Borromean windows of AABC and its parts, in Morse wells

Particles move in the three-dimensional continuum at zero total momentum, with H = Σkᵢpᵢ² + gΣxᵢⱼ v(rᵢⱼ), p = −i∇ and v(r) = exp(−2r) − exp(−r). Here k = ħ²/2m is 1 for A, 1/2 for B and 1/5 for C, and x is 1.3 for AA, 1 for AB, 0.56 for AC and 0 for BC. Like particles are bosons. For AAB, AAC, ABC and AABC, numbered as written, bound the critical g above which H has negative spectrum. Which can be bound while none of their parts is?

Bounds are rounded outwards (lower ones down, upper ones up), which can only narrow a proved window. The table's ratios come from the printed bounds, and are also rounded outwards.

Counting nodes at zero energy shows that p² + gv first binds at g₀ ∈ [1.8283, 1.8284]. So a pair binds at g₀(kᵢ + kⱼ)/x, which is in [2.812, 2.813] for AA, [2.742, 2.743] for AB and [3.917, 3.918] for AC.
If the kinetic energy T is at least Σaᵢⱼpᵢⱼ², with each pᵢⱼ conjugate to rᵢⱼ, then H ≥ 0 for g ≤ g₀ min(a/x). The naive shares (kᵢ + kⱼ)/(number of bodies − 1) drop each pair's overall motion, and Hall and Post's (kᵢ + kⱼ)(mᵢ + mⱼ)/Σm do not. Better still, take a simplex with squared edges Dᵢⱼ, put (Dⱼₗ − Dᵢₗ)/2Dᵢⱼ of each spectator's pₗ into pᵢⱼ, match T whenever pᵢ = −pⱼ and the rest vanish, and tune D until a is nearly proportional to x. Shares and their equations are exact rationals, used unrounded, and decimals of a/x are rounded down. In the other direction, a trial state has negative energy above g = ⟨T⟩/⟨−Σxv⟩.

AAB. For AA and AB, the naive a/x = (10/13, 3/4) gives 1.371, and Hall and Post's (10/13, 9/8) gives 1.406. Edges D₁₂ = 20 and D₁₃ = 17 give p₁₂ = (p₁ − p₂)/2 and p₁₃ = (p₁ − p₃)/2 − (3/34)p₂. Matching needs
a₁₂ + (200/289) a₁₃ = 2
(1/4) a₁₂ + (338/289) a₁₃ = 3/2
so T = (47/36) p₁₂² + (289/288) (p₁₃² + p₂₃²). Now a/x ≥ (1.004, 1.003), and nothing binds up to 1.833. A Gaussian with ⟨r²⟩ ≈ (21.3, 18.5) has ⟨T⟩ ≤ 0.3825 and ⟨Σxv⟩ ≤ −0.1402, so its energy is negative from g = 2.729.

AAC. For AA and AC, the naive a/x = (10/13, 15/14) gives 1.406, and Hall and Post's (0.4395, 90/49) gives only 0.803. Edges D₁₂ = 9 and D₁₃ = 8 give p₁₂ = (p₁ − p₂)/2 and p₁₃ = (p₁ − p₃)/2 − (1/16)p₂. Matching needs
a₁₂ + 0.6328 a₁₃ ≈ 2
(1/4) a₁₂ + 1.1914 a₁₃ ≈ 1.2
so T ≈ 1.571 p₁₂² + 0.6775 (p₁₃² + p₂₃²). Now a/x ≥ (1.208, 1.209), and nothing binds up to 2.208. A Gaussian with ⟨r²⟩ ≈ (20.4, 18.5) has ⟨T⟩ ≤ 0.3384 and ⟨Σxv⟩ ≤ −0.1030, so its energy is negative from g = 3.286.

ABC. For AB and AC, the naive a/x = (3/4, 15/14) gives 1.371, and Hall and Post's (9/16, 45/28) gives only 1.028. Edges D₁₂ = 17, D₁₃ = 29 and D₂₃ = 28 give p₁₂ = (p₁ − p₂)/2 − (1/34)p₃, p₁₃ = (p₁ − p₃)/2 + (11/58)p₂ and p₂₃ = (p₂ − p₃)/2 + (3/14)p₁. Matching needs
a₁₂ + 0.0963 a₁₃ + (4/49) a₂₃ ≈ 1.5
0.2803 a₁₂ + a₁₃ + (25/49) a₂₃ ≈ 1.2
0.2215 a₁₂ + 0.4756 a₁₃ + a₂₃ ≈ 0.7
so T ≈ 1.423 p₁₂² + 0.7987 p₁₃² + 0.005081 p₂₃². Now a/x ≥ (1.422, 1.426), and nothing binds up to 2.599. A Gaussian with ⟨r²⟩ ≈ (17.7, 25.0, 24.9) has ⟨T⟩ ≤ 0.2539 and ⟨Σxv⟩ ≤ −0.06526, so its energy is negative from g = 3.891.

AABC. For AA, AB and AC, the naive a/x = (20/39, 1/2, 5/7) gives 0.914, and Hall and Post's (0.3418, 1/2, 10/7) gives only 0.624. Edges D₁₂ = 58, D₁₃ = 52, D₁₄ = 59 and D₃₄ = 56 give p₁₂ = (p₁ − p₂)/2, p₁₃ = (p₁ − p₃)/2 − (3/52)p₂ − (3/104)p₄, p₁₄ = (p₁ − p₄)/2 + (1/118)p₂ + (2/59)p₃ and p₃₄ = (p₃ − p₄)/2 + (1/16)(p₁ + p₂). Matching needs
a₁₂ + 0.6220 a₁₃ + 0.4832 a₁₄ ≈ 2
(1/4) a₁₂ + 1.1956 a₁₃ + 0.2179 a₁₄ + 0.1914 a₃₄ ≈ 1.5
(1/4) a₁₂ + 0.2805 a₁₃ + 1.2585 a₁₄ + 0.3164 a₃₄ ≈ 1.2
0.4440 a₁₃ + 0.5701 a₁₄ + a₃₄ ≈ 0.7
so T ≈ 1.183 p₁₂² + 0.9132 (p₁₃² + p₂₃²) + 0.5146 (p₁₄² + p₂₄²) + 0.001220 p₃₄². Now a/x ≥ (0.9102, 0.9131, 0.9189), and nothing binds up to 1.664. A Gaussian with ⟨r²⟩ ≈ (20.3, 18.5, 20.5, 19.6) has ⟨T⟩ ≤ 0.4672 and ⟨Σxv⟩ ≤ −0.1882, so its energy is negative from g = 2.483.

Sums of correlated Gaussians (their number and time in brackets) give upper bounds. A cluster also has negative spectrum once any part of it does, which gives the better upper bound 2.743 for ABC (from AB). The last column is the critical g relative to the g at which one of the cluster's pairs first binds, so it is at most 1.
cluster | critical g ≥ | ≤, small basis | ≤, large basis | ratio
AAB | 1.833 | 2.208 (8, 0.3 s) | 2.196 (32, 3.1 s) | [0.668, 0.801]
AAC | 2.208 | 2.644 (8, 0.3 s) | 2.625 (32, 2.9 s) | [0.784, 0.934]
ABC | 2.599 | 2.765 (8, 0.2 s) | 2.746 (32, 1.1 s) | [0.947, 1.000]
AABC | 1.664 | 2.108 (10, 0.5 s) | 2.091 (48, 13 s) | [0.606, 0.763]
AAB is bound with no bound part for 2.196 < g ≤ 2.742. AAC is bound with no bound part for 2.625 < g ≤ 2.812. For ABC no window below the pair's 2.742 is proved. AABC has negative spectrum before any pair does, but AAB is only excluded up to 1.833, so which of them binds first is undecided.